Heat-bath dynamics of the paths of a 3-state Markov chain

A doubly infinite sequence of the letters a, b, c is a stationary Markov chain, whose transition matrix is [[1,2,2], [4,1,0], [2,2,1]]/5. At rate 1 each site is redrawn given all the others. Bound the generator's gap Δ in equilibrium.

All bounds are rounded outwards (lower ones down, upper ones up). The percentage width comes from the printed bounds, as does the percentage after “at least”, which is rounded down.

Minus the generator is H = Σhᵢ, with projectors hᵢ = 1 − (conditional average over site i). In each context, with a dot for that site, the odds of a:b:c are
1:8:4 in a·a
1:1:2 in a·b
1:0:1 in a·c
1:1:0 in b·a
8:1:0 in b·b
1:4:1 in c·a
2:1:1 in c·b
4:0:1 in c·c
Elsewhere its value is forced.
The moves connect all fillings of 2 or more sites, so only constants are invariant.

Path coupling gives Δ ≥ κ if a one-site difference between two copies always heals faster, by κ, than it spreads. The same update rule extends to forbidden configurations, so the copies may pass through those. The difference heals at rate 1, and spreads at the total variation by which it shifts a neighbour's law. When the site beyond is a, b, c, that is:
difference | left | right | worst total
a/b | 19/52, 7/18, 5/12 | 11/26, 23/36, 1/2 | 19/18
a/c | 8/13, 1/2, 2/3 | 11/78, 1/4, 3/10 | 29/30
b/c | 1/4, 1/9, 3/10 | 1/3, 7/18, 1/5 | 31/45
So κ = 1 − 19/18 = −1/18, which fails.

H² is H plus anticommutators, and only nearby ones can be negative. They obey {hᵢ,hⱼ} ≥ −c(hᵢ + hⱼ), with c the largest canonical correlation below 1 between the two sites, given the rest. The leading cases, one for each nonzero value:
context | joint weights | c²
a··a | [[1,8,4], [8,8,0], [4,16,4]] | 16224x² − 3476x + 25 = 0, x = 0.207
a··b | [[1,1,2], [8,1,0], [4,2,2]] | 14976x² − 4648x + 25 = 0, x = 0.305
a··c | [[1,0,1], [8,0,0], [4,0,1]] | 1/4
b··a | [[1,8,4], [1,1,0], [0,0,0]] | 31/156
b··b | [[8,8,16], [8,1,0], [0,0,0]] | 197/648
c··a | [[1,8,4], [4,4,0], [1,4,1]] | 18720x² − 4732x + 25 = 0, x = 0.247
c··b | [[2,2,4], [8,1,0], [2,1,1]] | 17280x² − 6616x + 25 = 0, x = 0.379
c··c | [[4,0,4], [16,0,0], [4,0,1]] | 97/300
So c ≤ 0.616: H² ≥ (1 − 2c)H has coefficient −0.232 and fails.

The transfer matrix on a, b, c is [[1,2,2], [4,1,0], [2,2,1]]/5. From (5x + 1)²(x − 1) = 0 its top eigenvalue is 1, with left vector (4, 3, 2) and right (1, 1, 1). So P(aa) = 4/45, P(ab) = 8/45, P(ac) = 8/45, P(ba) = 4/15, P(bb) = 1/15, P(ca) = 4/45, P(cb) = 4/45, P(cc) = 2/45.

Upper bounds. A test function Σₓe^(ikx)uₓ gives Δ ≤ f/S, its Dirichlet form over its variance, per site. Below, [w] is 1 where the string w occurs and 0 elsewhere. For u = [a] at k = π, f sums probability × rate × |change|² over one direction of each move that contributes: a(b→a)a 32/225 × 1/13 × 1; a(b→a)b 8/225 × 1/4 × 1; a(c→a)a 16/225 × 1/13 × 1; a(c→a)b 16/225 × 1/4 × 1; a(c→a)c 8/225 × 1/2 × 1; b(b→a)a 4/75 × 1/2 × 1; b(b→a)b 1/75 × 8/9 × 1; c(b→a)a 16/225 × 1/6 × 1; c(b→a)b 4/225 × 1/2 × 1; c(c→a)a 4/225 × 1/6 × 1; c(c→a)b 4/225 × 1/2 × 1; c(c→a)c 2/225 × 4/5 × 1. S is the Fourier sum of the covariances at all distances, and both come from unrounded values. The best few distinct bounds from each length of string, with k the best multiple of π/2 or π/3 for each u:
u | mean | covariance at distance 0, 1, … | k | S | f | Δ ≤
[a] | 4/9 | 20/81, −44/405, 68/2025 | π | 5/9 | 226/1625 | 0.251
[b] | 1/3 | 2/9, −2/45, 2/225 | π | 1/3 | 51/325 | 153/325
[a] − [b] | 1/9 | 62/81, −122/405, 182/2025 | π | 29/18 | 0.454 | 0.282
[a] − [c] | 2/9 | 50/81, −74/405, 98/2025 | π | 10/9 | 0.397 | 0.358
[ab] | 8/45 | 296/2025, −64/2025, 256/10125 | π | 64/225 | 1364/8775 | 341/624
[ba] | 4/15 | 44/225, −16/225, 16/1125 | π | 28/75 | 64/325 | 48/91
[aba] | 32/225 | 0.122, −0.0202, 256/10125 | π | 1376/5625 | 0.1304 | 0.534
[bab] | 8/75 | 536/5625, −64/5625, 128/5625 | π | 328/1875 | 1886/14625 | 115/156
Optimizing u on 2, 3, 4, 5, 6 sites (5, 13, 34, 89, 233 parameters, 0.3 s) gives Δ ≤ 0.2478, 0.24609, 0.24605, 0.24605, 0.24605 at k = π.

Lower bounds. Let εₘ be the least nonzero level of m consecutive terms with the worst fixed boundary. Terms more than 1 apart commute, so their products are ≥ 0, and ‖h‖ ≤ 1. Squaring the block and adding its translates, as Knabe did, then gives Δ ≥ (mεₘ − 1)/(m − 1). Gosset and Mozgunov's weights j(m + 1 − j) on the terms give (28/27)(ε₆ − 3/28) at m = 6. A semidefinite program also finds a γ for which H² − γH splits into positive m-term pieces and positive distant products, so Δ ≥ γ.
m | largest matrix | εₘ ≥ | that boundary | Knabe | Gosset–Mozgunov | unknowns in the program | γ | seconds
2 | 8 | 0.3843 | c…b | none | none | 16 | 0.220 | 0.06
3 | 21 | 0.3151 | c…b | none | 0.0209 | 155 | 0.2437 | 0.1
4 | 55 | 0.2891 | c…b | 0.0521 | 0.106 | 1180 | 0.24590 | 1
5 | 144 | 0.2759 | c…b | 0.0948 | 0.145 | – | not run | 0.08
6 | 377 | 0.2680 | c…b | 0.1216 | 0.166 | – | not run | 0.6

So 0.24590 ≤ Δ ≤ 0.24605, a width of 0.061% of the upper bound. The level ε₆ exceeds Δ by at least 8.9%.